Borromean windows of AABC and its parts, in Yukawa wells

Particles move in the three-dimensional continuum at zero total momentum, with H = Σkᵢpᵢ² + gΣxᵢⱼ v(rᵢⱼ), p = −i∇ and v(r) = −exp(−r)/r. Here k = ħ²/2m is 1/5 for A, 1 for B and 1/10 for C, and x is 0.27 for AA, 1 for AB, 0.25 for AC and 0.73 for BC. Like particles are bosons. For AAB, AAC, ABC and AABC, numbered as written, bound the critical g above which H has negative spectrum. Which can be bound while none of their parts is?

Bounds are rounded outwards (lower ones down, upper ones up), which can only narrow a proved window. The table's ratios come from the printed bounds, and are also rounded outwards.

Counting nodes at zero energy shows that p² + gv first binds at g₀ ∈ [1.6798, 1.6799]. So a pair binds at g₀(kᵢ + kⱼ)/x, which is in [2.488, 2.489] for AA, [2.015, 2.016] for AB, [2.015, 2.016] for AC and [2.531, 2.532] for BC.
If the kinetic energy T is at least Σaᵢⱼpᵢⱼ², with each pᵢⱼ conjugate to rᵢⱼ, then H ≥ 0 for g ≤ g₀ min(a/x). The naive shares (kᵢ + kⱼ)/(number of bodies − 1) drop each pair's overall motion, and Hall and Post's (kᵢ + kⱼ)(mᵢ + mⱼ)/Σm do not. Better still, take a simplex with squared edges Dᵢⱼ, put (Dⱼₗ − Dᵢₗ)/2Dᵢⱼ of each spectator's pₗ into pᵢⱼ, match T whenever pᵢ = −pⱼ and the rest vanish, and tune D until a is nearly proportional to x. Shares and their equations are exact rationals, used unrounded, and decimals of a/x are rounded down. In the other direction, a trial state has negative energy above g = ⟨T⟩/⟨−Σxv⟩.

AAB. For AA and AB, the naive a/x = (20/27, 3/5) gives 1.007, and Hall and Post's (1.346, 0.6545) gives 1.099. Edges D₁₂ = 17 and D₁₃ = 25 give p₁₂ = (p₁ − p₂)/2 and p₁₃ = (p₁ − p₃)/2 + (4/25)p₂. Matching needs
a₁₂ + 0.2312 a₁₃ = 0.4
(1/4) a₁₂ + 1.4356 a₁₃ = 1.2
so T ≈ 0.2154 p₁₂² + 0.7984 (p₁₃² + p₂₃²). Now a/x ≥ (0.7978, 0.7983), and nothing binds up to 1.340. A Gaussian with ⟨r²⟩ ≈ (2.99, 4.29) has ⟨T⟩ ≤ 1.001 and ⟨Σxv⟩ ≤ −0.4617, so its energy is negative from g = 2.169.

AAC. For AA and AC, the naive a/x = (20/27, 3/5) gives 1.007, and Hall and Post's (20/27, 9/10) gives 1.244. Edges D₁₂ = 29 and D₁₃ = 23 give p₁₂ = (p₁ − p₂)/2 and p₁₃ = (p₁ − p₃)/2 − (3/23)p₂. Matching needs
a₁₂ + 0.7949 a₁₃ ≈ 0.4
(1/4) a₁₂ + 1.1366 a₁₃ ≈ 0.3
so T ≈ 0.2305 p₁₂² + 0.2133 (p₁₃² + p₂₃²). Now a/x ≥ (0.8536, 0.8530), and nothing binds up to 1.432. A Gaussian with ⟨r²⟩ ≈ (4.72, 3.78) has ⟨T⟩ ≤ 0.3635 and ⟨Σxv⟩ ≤ −0.1570, so its energy is negative from g = 2.316.

ABC. For AB, AC and BC, the naive a/x = (3/5, 3/5, 0.7534) gives 1.007, and Hall and Post's (9/20, 9/8, 1.035) gives only 0.755. Edges D₁₂ = 27, D₁₃ = 14 and D₂₃ = 27 give p₁₂ = (p₁ − p₂)/2 + (13/54)p₃, p₁₃ = (p₁ − p₃)/2 and p₂₃ = (p₂ − p₃)/2 − (13/54)p₁. Matching needs
a₁₂ + (1/4) a₁₃ + 0.5487 a₂₃ ≈ 1.2
0.0672 a₁₂ + a₁₃ + 0.0672 a₂₃ ≈ 0.3
0.5487 a₁₂ + (1/4) a₁₃ + a₂₃ ≈ 1.1
so T ≈ 0.8203 p₁₂² + 0.2046 p₁₃² + 0.5987 p₂₃². Now a/x ≥ (0.8203, 0.8184, 0.8201), and nothing binds up to 1.374. A Gaussian with ⟨r²⟩ ≈ (4.53, 2.53, 4.56) has ⟨T⟩ ≤ 0.8854 and ⟨Σxv⟩ ≤ −0.3963, so its energy is negative from g = 2.235.

AABC. For AA, AB, AC and BC, the naive a/x = (0.4938, 2/5, 2/5, 0.5022) gives 0.671, and Hall and Post's (0.7054, 12/35, 6/7, 0.7893) gives only 0.575. Edges D₁₂ = 43, D₁₃ = 66, D₁₄ = 36 and D₃₄ = 63 give p₁₂ = (p₁ − p₂)/2, p₁₃ = (p₁ − p₃)/2 + (23/132)p₂ + (9/44)p₄, p₁₄ = (p₁ − p₄)/2 − (7/72)p₂ − (1/24)p₃ and p₃₄ = (p₃ − p₄)/2 − (5/21)(p₁ + p₂). Matching needs
a₁₂ + 0.2122 a₁₃ + 0.7133 a₁₄ ≈ 0.4
(1/4) a₁₂ + 1.4546 a₁₃ + 0.2965 a₁₄ + 0.5448 a₃₄ ≈ 1.2
(1/4) a₁₂ + 0.0882 a₁₃ + 1.1622 a₁₄ + 0.0686 a₃₄ ≈ 0.3
0.9928 a₁₃ + 0.4201 a₁₄ + a₃₄ ≈ 1.1
so T ≈ 0.1646 p₁₂² + 0.6012 (p₁₃² + p₂₃²) + 0.1511 (p₁₄² + p₂₄²) + 0.4396 p₃₄². Now a/x ≥ (0.6095, 0.6012, 0.6045, 0.6022), and nothing binds up to 1.009. A Gaussian with ⟨r²⟩ ≈ (3.24, 4.74, 2.76, 4.55) has ⟨T⟩ ≤ 1.151 and ⟨Σxv⟩ ≤ −0.7007, so its energy is negative from g = 1.643.

Sums of correlated Gaussians (their number and time in brackets) give upper bounds. The last column is the critical g relative to the g at which one of the cluster's pairs first binds, so it is at most 1.
cluster | critical g ≥ | ≤, small basis | ≤, large basis | ratio
AAB | 1.340 | 1.654 (8, 0.1 s) | 1.635 (32, 1.2 s) | [0.664, 0.812]
AAC | 1.432 | 1.762 (8, 0.1 s) | 1.736 (32, 1.2 s) | [0.710, 0.862]
ABC | 1.374 | 1.720 (8, 0.1 s) | 1.675 (32, 0.5 s) | [0.681, 0.832]
AABC | 1.009 | 1.347 (10, 0.3 s) | 1.326 (48, 4.9 s) | [0.500, 0.659]
AAB is bound with no bound part for 1.635 < g ≤ 2.015. AAC is bound with no bound part for 1.736 < g ≤ 2.015. ABC is bound with no bound part for 1.675 < g ≤ 2.015. AABC is bound with no bound part for 1.326 < g ≤ 1.340.